A sum of squares for the Ising model in a tilted field on an open chain of four sites

Each site has a spin ½ with Pauli matrices X, Y, Z, and a string is a product of these. Enclose the lowest eigenvalue E₀ of
  (a) H = Z₁Z₂ + 4Z₂Z₃ + Z₃Z₄ − X₁ − X₂ − X₃ − X₄ − 2Z₁ − Z₂ − Z₃ − 2Z₄
  (b) H = −Z₁Z₂ − Z₂Z₃ − Z₃Z₄ − X₁ − X₂ − X₃ − X₄ − Z₁ − Z₂ − Z₃ − Z₄
  (c) H = −Z₁Z₂ + 3Z₂Z₃ − Z₃Z₄ − 5X₁ − 2X₂ − 2X₃ − 5X₄ − Z₁ − Z₂ − Z₃ − Z₄

Bounds are rounded outwards (lower ones down, upper ones up). Unless stated otherwise, percentages come from the rounded numbers as printed.

(a) Giving each term its own lowest eigenvalue, E₀ ≥ −16. The aim is to write the energy as a constant plus squares A†A, whose means cannot be negative. H is unchanged by the site permutation (1 4)(2 3). Average the ground state over the group that this generates, and write ≃ between operators that then have equal means. Then H ≃ 2Z₁Z₂ + 4Z₂Z₃ − 2X₁ − 2X₂ − 4Z₁ − 2Z₂. In A†A, two strings with real coefficients leave a cross term only if they commute, and a relative factor i reverses that. Take
  A₁ = 8 + 2Z₃Z₄ − 4X₄ − 2Z₃ − 7Z₄ + iZ₃Y₄
    A₁†A₁ = 138 + 68Z₃Z₄ − 60X₄ − 60Z₃ − 120Z₄ + 2Z₃X₄ ≃ 138 + 68Z₁Z₂ − 60X₁ − 60Z₂ − 120Z₁ + 2X₁Z₂
  A₂ = 9 + 8Z₂Z₃ − 4X₃
    A₂² = 161 + 144Z₂Z₃ − 72X₃ ≃ 161 + 144Z₂Z₃ − 72X₂
Let W = 6A₁†A₁ + 5A₂², and compare it with the energy term by term:
operator | coefficient in W | in 180H
Z₁Z₂ | 6·68 = 408 | 360
Z₂Z₃ | 5·144 = 720 | 720
X₁ | 6·(−60) = −360 | −360
X₂ | 5·(−72) = −360 | −360
Z₁ | 6·(−120) = −720 | −720
Z₂ | 6·(−60) = −360 | −360
X₁Z₂ | 6·2 = 12 | 0
1 | 6·138 + 5·161 = 1633 | 0
So 180H ≃ W − 1633 − 48Z₁Z₂ − 12X₁Z₂. As ⟨W⟩ ≥ 0 and no string's mean exceeds 1 in size, E₀ ≥ (−1633 − 48 − 12)/180 = −1693/180 ≥ −9.4056.

For an upper bound, take these blocks side by side (unnormalized, with Z = 1 on ↑):
  4|↑⟩ + |↓⟩ on site 1, with ⟨X₁⟩ = 8/17, ⟨Z₁⟩ = 15/17
  |↑↑⟩ + 4|↑↓⟩ + 4|↓↑⟩ + |↓↓⟩ on sites 2 and 3, with ⟨X₂⟩ = ⟨X₃⟩ = 8/17, ⟨Z₂⟩ = ⟨Z₃⟩ = 0, ⟨Z₂Z₃⟩ = −15/17
  4|↑⟩ + |↓⟩ on site 4, with ⟨X₄⟩ = 8/17, ⟨Z₄⟩ = 15/17
A term's mean is the product of its parts' means in the blocks. This gives ⟨H⟩ = 4·(−15/17) − 8/17 − 8/17 − 8/17 − 8/17 − 2·(15/17) − 2·(15/17) = −152/17 ≤ −8.9411.

Hence −9.4056 ≤ E₀ ≤ −8.9411, a gap of 5.2% of the trial energy's depth below the spectrum's mean (at 0). Numerically (uncertified) E₀ ≈ −9.0345, so the lower bound has 80% of the slack. Of the unrounded lower bound's slack in the ground state, in shares rounded to add up, the squares in turn hold 3%, 3%, and the leftover terms 94%.

(b) Term by term, E₀ ≥ −11. Average as before. Then H ≃ −2Z₁Z₂ − Z₂Z₃ − 2X₁ − 2X₂ − 2Z₁ − 2Z₂. Take
  A₁ = 3 − 3Z₂Z₃ − X₂
    A₁² = 19 − 18Z₂Z₃ − 6X₂
  A₂ = 6X₃ − 3Z₃ + 6iY₃ + iY₄
    A₂†A₂ = 82 − 72Z₃ − 36X₃ + 12Y₃Y₄ ≃ 82 − 72Z₂ − 36X₂ + 12Y₁Y₂
  A₃ = 9 − 4X₁ − 8Z₁
    A₃² = 161 − 72X₁ − 144Z₁
  A₄ = 6Z₃ − 6Z₄ − 2iY₃ + 3iY₄
    A₄†A₄ = 85 − 72Z₃Z₄ − 24X₃ − 36X₄ − 12Y₃Y₄ ≃ 85 − 72Z₁Z₂ − 24X₂ − 36X₁ − 12Y₁Y₂
Let W = 4A₁² + 2A₂†A₂ + A₃² + 2A₄†A₄:
operator | in W | in 72H
Z₁Z₂ | 2·(−72) = −144 | −144
Z₂Z₃ | 4·(−18) = −72 | −72
X₁ | −72 + 2·(−36) = −144 | −144
X₂ | 4·(−6) + 2·(−36) + 2·(−24) = −144 | −144
Z₁ | −144 | −144
Z₂ | 2·(−72) = −144 | −144
Y₁Y₂ | 2·12 + 2·(−12) = 0 | 0
1 | 4·19 + 2·82 + 161 + 2·85 = 571 | 0
So 72H ≃ W − 571. As ⟨W⟩ ≥ 0, E₀ ≥ −571/72 ≥ −7.9306.

For an upper bound, take these blocks side by side:
  4|↑⟩ + |↓⟩ on site 1, with ⟨X₁⟩ = 8/17, ⟨Z₁⟩ = 15/17
  6|↑↑⟩ + |↑↓⟩ + |↓↑⟩ on sites 2 and 3, with ⟨X₂⟩ = ⟨X₃⟩ = 6/19, ⟨Z₂⟩ = ⟨Z₃⟩ = 18/19, ⟨Z₂Z₃⟩ = 17/19
  4|↑⟩ + |↓⟩ on site 4, with ⟨X₄⟩ = 8/17, ⟨Z₄⟩ = 15/17
This gives ⟨H⟩ = −(15/17)·(18/19) − 17/19 − (18/19)·(15/17) − 8/17 − 6/19 − 6/19 − 8/17 − 15/17 − 18/19 − 18/19 − 15/17 = −2519/323 ≤ −7.7987.

Hence −7.9306 ≤ E₀ ≤ −7.7987, a gap of 1.7% of the trial energy's depth below the spectrum's mean (at 0). Numerically E₀ ≈ −7.8199, so the lower bound has 84% of the slack. The squares hold 52%, 40%, 2%, 6%.

(c) Term by term, E₀ ≥ −23. Average as before. Then H ≃ −2Z₁Z₂ + 3Z₂Z₃ − 10X₁ − 4X₂ − 2Z₁ − 2Z₂. Take
  A₁ = 5 − Z₃Z₄ − 5X₄ − Z₄
    A₁² = 52 − 10Z₃Z₄ − 50X₄ − 10Z₄ + 2Z₃ ≃ 52 − 10Z₁Z₂ − 50X₁ − 10Z₁ + 2Z₂
  A₂ = 5 + 3Z₂Z₃ − 4X₃ − Z₂ − iY₃
    A₂†A₂ = 52 + 30Z₂Z₃ − 40X₃ − 10Z₂ − 14Z₃ + 2Z₂X₃ ≃ 52 + 30Z₂Z₃ − 40X₂ − 24Z₂ + 2Z₂X₃
Let W = 2A₁² + A₂†A₂:
operator | in W | in 10H
Z₁Z₂ | 2·(−10) = −20 | −20
Z₂Z₃ | 30 | 30
X₁ | 2·(−50) = −100 | −100
X₂ | −40 | −40
Z₁ | 2·(−10) = −20 | −20
Z₂ | 2·2 − 24 = −20 | −20
Z₂X₃ | 2 | 0
1 | 2·52 + 52 = 156 | 0
So 10H ≃ W − 156 − 2Z₂X₃. Thus E₀ ≥ (−156 − 2)/10 = −79/5 = −15.8.

For an upper bound, take these blocks side by side:
  4|↑↑↑⟩ + 6|↑↑↓⟩ + 5|↑↓↑⟩ + 2|↑↓↓⟩ + 3|↓↑↑⟩ + 4|↓↑↓⟩ + 5|↓↓↑⟩ + 2|↓↓↓⟩ on sites 1, 2 and 3, with ⟨X₁⟩ = 26/27, ⟨Z₁⟩ = ⟨Z₁Z₂⟩ = 1/5, ⟨X₂⟩ = 22/27, ⟨Z₂⟩ = 19/135, ⟨X₃⟩ = 112/135, ⟨Z₃⟩ = 1/9, ⟨Z₂Z₃⟩ = −23/45
  5|↑⟩ + 4|↓⟩ on site 4, with ⟨X₄⟩ = 40/41, ⟨Z₄⟩ = 9/41
This gives ⟨H⟩ = −1/5 + 3·(−23/45) − (1/9)·(9/41) − 5·(26/27) − 2·(22/27) − 2·(112/135) − 5·(40/41) − 1/5 − 19/135 − 1/9 − 9/41 ≤ −15.4108.

Hence −15.8 ≤ E₀ ≤ −15.4108, a gap of 2.5% of the trial energy's depth below the spectrum's mean (at 0). Numerically E₀ ≈ −15.4914, so the lower bound has 79% of the slack. The squares hold 9%, 42%, and the leftover terms 49%.